Delsarte–Yudin and Cohn–Woo three-point bounds for 7 axes on ℝP² with the Coulomb repulsion 1/r

N = 7 undirected axes in ℝ³ act as classical particles. Two at an angle θ have the distance r = sin θ. The energy E sums 1/r over all 21 pairs, and E₀ is its minimum.

Bounds are rounded outwards (lower ones down, upper ones up). The percentages that pairs and triples leave or close come from the printed bounds.

With t = cos²θ, a pair has f(t) = 1/(1 − t)^(1/2). The zonal polynomials of ℝP² are P₁ = (3t − 1)/2, P₂ = (35t² − 30t + 3)/8, P₃ = (231t³ − 315t² + 105t − 5)/16, P₄ = (6435t⁴ − 12012t³ + 6930t² − 1260t + 35)/128, … By the addition theorem, each structure factor S_k = 1 + (2/7) Σ_pairs P_k(t) is a sum of squares. For h = Σ c_k P_k,
E = 24.5 c₀ − 3.5 h(1) + Σ_pairs (f − h) + 3.5 Σ_(k≥1) c_k S_k,
so E₀ ≥ 24.5 c₀ − 3.5 h(1) if h ≤ f and c₁, c₂, … ≥ 0.

Where should h touch f? The uniform moments are ⟨t^j⟩ = 1/3, 1/5, 1/7, … If S₁ to S_m vanished, a particle's 6 partners would have Σ t^j = 7⟨t^j⟩ − 1 = 4/3, 2/5, 0, … up to j = m. Rule m, the Gauss or Radau quadrature for these sums, puts w partners at each root t of a polynomial. As f's derivatives are nonnegative, its Hermite interpolant there is an h ≤ f. Each has c_k ≥ 0, and proves E₀ ≥ 3.5 Σ w f. The last column is the rule's own 1 + Σ w P_(m+1)(t), which no real configuration can make negative. All entries are calculated from the unrounded t and w.
m | polynomial | t (w) | f(t) | lower bound | S_(m+1)
1 | 9t − 2 | 2/9 (6) | 1.134 | 23.811 | −0.45
2 | t(10t − 3) | 0 (1.56), 3/10 (4.44) | 1.000, 1.195 | 24.0368 | 1.7
At m = 3, 35t² + 30t − 9 has a root outside (0, 1). Rule 2 has S₄ = 1.7, S₅ = −0.56, S₆ = 2.0, S₇ = 1.2, S₈ = 0.36. Imposing S_k ≥ 0 up to k = 14 gives 24.0462.

For an explicit h of degree 2, round the nodes to 0, 0.3, 0.3 (doubled where h is tangent). Calculated unrounded and shown to 5 decimals, f's divided differences are
order 0: 1, 1.19523, 1.19523
order 1: 0.65076, 0.85373
order 2: 0.67658
h = 1 + 0.65076t + 0.67658t(t − 0.3)
= 1 + 0.44779t + 0.67658t²
= 1.28458 + 0.68514 P₁ + 0.15465 P₂.
Here f − h = t(t − 0.3)² f⁽³⁾(ξ)/6 ≥ 0, h(1) = 2.1244 and E₀ ≥ 24.036.

Could real particles follow rule 2? Call its shells A, B. The polynomials ℓ_a = Σ ℓ_ak P_k that are 1 on shell a and 0 on the others are −0.1111 − 2.2222 P₁, 1.1111 + 2.2222 P₁. Sums of their products would be uniform averages, so a pair in shell c, at t, would carry 7 Σ ℓ_ak ℓ_bk P_k(t)/n_k − ℓ_a(1)δ_bc − ℓ_b(1)δ_ac triangles with the other sides a and b, where n_k = 1, 5 counts harmonics. The table uses the unrounded t and ℓ.
ab on c | Gram determinant (best signs) | count
AA on A | 1 | 1.296
AB on A | 0.7 | −0.741
BB on A | 0.4 | 5.185
AA on B | 0.7 | −0.259
AB on B | 0.4 | 1.815
BB on B | 0.429 | 1.63
The count is negative for AB on A and AA on B.

For three distinct particles x, y, z let u = x·y, v = x·z, p = y·z − uv and q = (1 − u²)(1 − v²). The zonal polynomials of the azimuths about x become Q₀ = 1, Q₁ = p, Q₂ = 2p² − q, Q₃ = 4p³ − 3pq, Q₄ = 8p⁴ − 8p²q + q², Q₅ = 16p⁵ − 20p³q + 5pq², … Averaged over triples, for i, j of the parity of k, M_k[i, j] = 5⟨u^i v^j Q_k⟩ + ⟨u^(i+j) (1 − u²)^k⟩ is positive semidefinite, by the same addition theorem, and the Gram determinant requires q ≥ p². A semidefinite program adds this up to total degree D, and interval arithmetic verifies its bound.
D | moments | nearest shells t (w) with w > 0.06, uncertified | lower bound | seconds
8 | 14 | 0 (1.1), 0.11 (1.2), 0.32 (3.8) | 24.05400 | 0.1
12 | 33 | 0 (0.9), 0.11 (1.7), 0.33 (3.4) | 24.06089948 | 1.1

The best of 1000 numerical descents has, numerically, the point group Oh, 2 kinds of site (4 + 3) and the Delaunay coordinations 4 (×3), 6 (×4). Its pairs lie at t = 0 (×3), 1/9 (×6), 1/3 (×12), where f = 1.000, 1.061, 1.225. Its verified energy gives 24.06089948 ≤ E₀ ≤ 24.06089949. Random positions average 32.987, so the correlation energy (the amount that the upper bound saves) is 8.926. Pairs alone leave 0.16% of the correlation energy. Triples close 53.1% of that at D = 8 and over 99.9% at D = 12, leaving under 10⁻⁵%.

At D = 12 the gain over pairs (uncertified) falls to under 1% without M₁, under 1% without M₂ and 5% without M₃. It stays above 95% without any one of q ≥ p², M₀, M₄ and M₅. These tests don't cover the other constraints. No pair's slack can exceed the gap, so interval bounds on it show that a ground state has every r in [0.816, 0.817], [0.942, 0.944] or [0.999, 1].